Bounds on the charge dispersion of a superconducting island with Josephson energy 3 cos φ + 8 cos 2φ − 25 cos 6φ

A superconducting island has H = 4(n − g)² + V in units of its charging energy e²/2C, with V = 3 cos φ + 8 cos 2φ − 25 cos 6φ. The phase φ has period 2π, and n = −i d/dφ counts Cooper pairs, with no cut-off. The offset charge is g. Bound the charge dispersion, Δ, which is the ground energy at g = ½ minus that at g = 0.

Bounds, including derived ones, are rounded outwards (lower ones down, upper ones up). The relative width of Δ's interval comes from the printed numbers.

Gauging g away makes ψ periodic at g = 0 and antiperiodic at g = ½. Let E₀ be the lowest periodic level, and E₊ and E₋ the lowest even and odd antiperiodic ones, so that Δ = min(E₊, E₋) − E₀. In z = cos φ, V = −800z⁶ + 1200z⁴ − 434z² + 3z + 17. Each of these states has the sign of a known function G, so μₜ = ∫zᵗ Gψ dφ are moments of a positive measure (Handy and Bessis). Write (H − E)Gh = GR, with primes for d/dz. Then ∫GRψ = 0 for h = zᵗ is their recursion, and their Hankel minors are nonnegative.
For E₀, with G = 1 and μ₀ = 1:
  R = (4z² − 4)h″ + 4zh′ + (−800z⁶ + 1200z⁴ − 434z² + 3z + 17 − E)h
  −800μₜ₊₆ + 1200μₜ₊₄ − 434μₜ₊₂ + 3μₜ₊₁ + [(4t² + 17) − E]μₜ − 4t(t − 1)μₜ₋₂ = 0
  μ₆ = (17 − E + 3μ₁ − 434μ₂ + 1200μ₄)/800
  μ₇ = (21μ₁ − Eμ₁ + 3μ₂ − 434μ₃ + 1200μ₅)/800
  μ₈ = (35 − 3E + 9μ₁ − 1236μ₂ − 2Eμ₂ + 6μ₃ + 2732μ₄)/1600
  μ₄μ₆ − μ₅² = (17μ₄ − Eμ₄ + 3μ₁μ₄ − 434μ₂μ₄ + 1200μ₄² − 800μ₅²)/800 ≥ 0
For E₊, with G = cos(φ/2) and μ₀ = 1:
  R = (4z² − 4)h″ + (8z − 4)h′ + (−800z⁶ + 1200z⁴ − 434z² + 3z + 18 − E)h
  −800μₜ₊₆ + 1200μₜ₊₄ − 434μₜ₊₂ + 3μₜ₊₁ + [2(2t² + 2t + 9) − E]μₜ − 4tμₜ₋₁ − 4t(t − 1)μₜ₋₂ = 0
  μ₆ = (18 − E + 3μ₁ − 434μ₂ + 1200μ₄)/800
  μ₇ = (−4 + 26μ₁ − Eμ₁ + 3μ₂ − 434μ₃ + 1200μ₅)/800
  μ₈ = (38 − 3E − 7μ₁ − 1218μ₂ − 2Eμ₂ + 6μ₃ + 2732μ₄)/1600
  μ₄μ₆ − μ₅² = (18μ₄ − Eμ₄ + 3μ₁μ₄ − 434μ₂μ₄ + 1200μ₄² − 800μ₅²)/800 ≥ 0
For E₋, with G = sin(φ/2) and μ₀ = 1:
  R = (4z² − 4)h″ + (8z + 4)h′ + (−800z⁶ + 1200z⁴ − 434z² + 3z + 18 − E)h
  −800μₜ₊₆ + 1200μₜ₊₄ − 434μₜ₊₂ + 3μₜ₊₁ + [2(2t² + 2t + 9) − E]μₜ + 4tμₜ₋₁ − 4t(t − 1)μₜ₋₂ = 0
  μ₆ = (18 − E + 3μ₁ − 434μ₂ + 1200μ₄)/800
  μ₇ = (4 + 26μ₁ − Eμ₁ + 3μ₂ − 434μ₃ + 1200μ₅)/800
  μ₈ = (38 − 3E + 25μ₁ − 1218μ₂ − 2Eμ₂ + 6μ₃ + 2732μ₄)/1600
  μ₄μ₆ − μ₅² = (18μ₄ − Eμ₄ + 3μ₁μ₄ − 434μ₂μ₄ + 1200μ₄² − 800μ₅²)/800 ≥ 0

An h with R > 0 contradicts this, and so excludes E. For G = 1 and E = −1.8,
  h = z⁸ + 0.4z⁷ − 4z⁶ − 0.5z⁵ + 4.42z⁴ + 0.03z³ − 1.23z² + 0.16z − 0.43
  h′ = 8z⁷ + 2.8z⁶ − 24z⁵ − 2.5z⁴ + 17.68z³ + 0.09z² − 2.46z + 0.16
  h″ = 56z⁶ + 16.8z⁵ − 120z⁴ − 10z³ + 53.04z² + 0.18z − 2.46
  R = −800z¹⁴ − 320z¹³ + 4400z¹² + 880z¹¹ − 8770z¹⁰ − 794.6z⁹ + 8300z⁸ + 198.92z⁷ − 3926.98z⁶ + 65.64z⁵ + 863.886z⁴ − 31.486z³ − 67.864z² + 1.638z + 1.756
R is positive for −1 < z < 1, with minimum 0.022 at z ≈ −0.230. Here h < 0, so the local energy E + R/h is below E, and E₀ < −1.8.
For G = sin(φ/2) and E = −9,
  h = z⁶ − 0.2z⁵ − 1.6z⁴ + 0.2z³ + 0.6z² − 0.02z + 0.2
  h′ = 6z⁵ − z⁴ − 6.4z³ + 0.6z² + 1.2z − 0.02
  h″ = 30z⁴ − 4z³ − 19.2z² + 1.2z + 1.2
  R = −800z¹² + 160z¹¹ + 2480z¹⁰ − 400z⁹ − 2834z⁸ + 345.8z⁷ + 1448.8z⁶ − 121z⁵ − 315z⁴ + 15.88z³ + 22.94z² − 0.1z + 0.52
R is positive for −1 < z < 1, with minimum 0.12 at z ≈ −0.456. As h > 0 too, the local energy E + R/h exceeds E, and E₋ > −9 (Barta).
The table has the best bounds found as more moments are used, each with an exactly checked h. Diagonalization guides the search for E.

moments up to | E₀ | E₊ | E₋ | Δ | seconds
z⁶ | [−30.7, 32.0] | [−29.7, 32.8] | [−29.7, 32.8] | ≤ 63.5 | 0.1
z⁸ | [−27.9, 22.8] | [−25.9, 23.6] | [−26.7, 23.0] | ≤ 50.9 | 0.1
z¹⁰ | [−26.6, 22.6] | [−24.4, 21.8] | [−26.4, 22.5] | ≤ 48.4 | 0.1
z¹² | [−8.3, 4.1] | [−8.0, 5.2] | [−7.6, 1.1] | ≤ 9.4 | 0.2
z¹⁶ | [−6.3, −2.2] | [−5.0, −1.4] | [−6.0, −1.9] | ≤ 4.4 | 0.2
z²⁰ | [−4.30, −4.18] | [−3.245, −3.14] | [−4.04, −3.93] | [0.14, 0.37] | 0.3
z²⁴ | [−4.2453, −4.2363] | [−3.204, −3.188] | [−3.9876, −3.9788] | [0.2487, 0.2665] | 0.4
z²⁸ | [−4.24124, −4.24041] | [−3.19623, −3.19551] | [−3.98356, −3.98267] | [0.25685, 0.25857] | 0.7
z³² | [−4.2408270, −4.2408182] | [−3.1958723, −3.1958666] | [−3.9831207, −3.9831146] | [0.2576975, 0.2577124] | 1

The last interval for Δ has a width of 5.8×10⁻⁵ times its midpoint. At g = ½ the ground state is odd about φ = 0 in this gauge, and the first excitation energy lies in [0.7872423, 0.7872541].

The same method gives Δ as the capacitance is scaled, with V and the unit of energy kept.

factor | Δ
0.5 | [1.01472, 1.01496]
1 | [0.2576975, 0.2577124]
2 | [0.02590595, 0.02590675]
3 | [0.0024314, 0.0024358]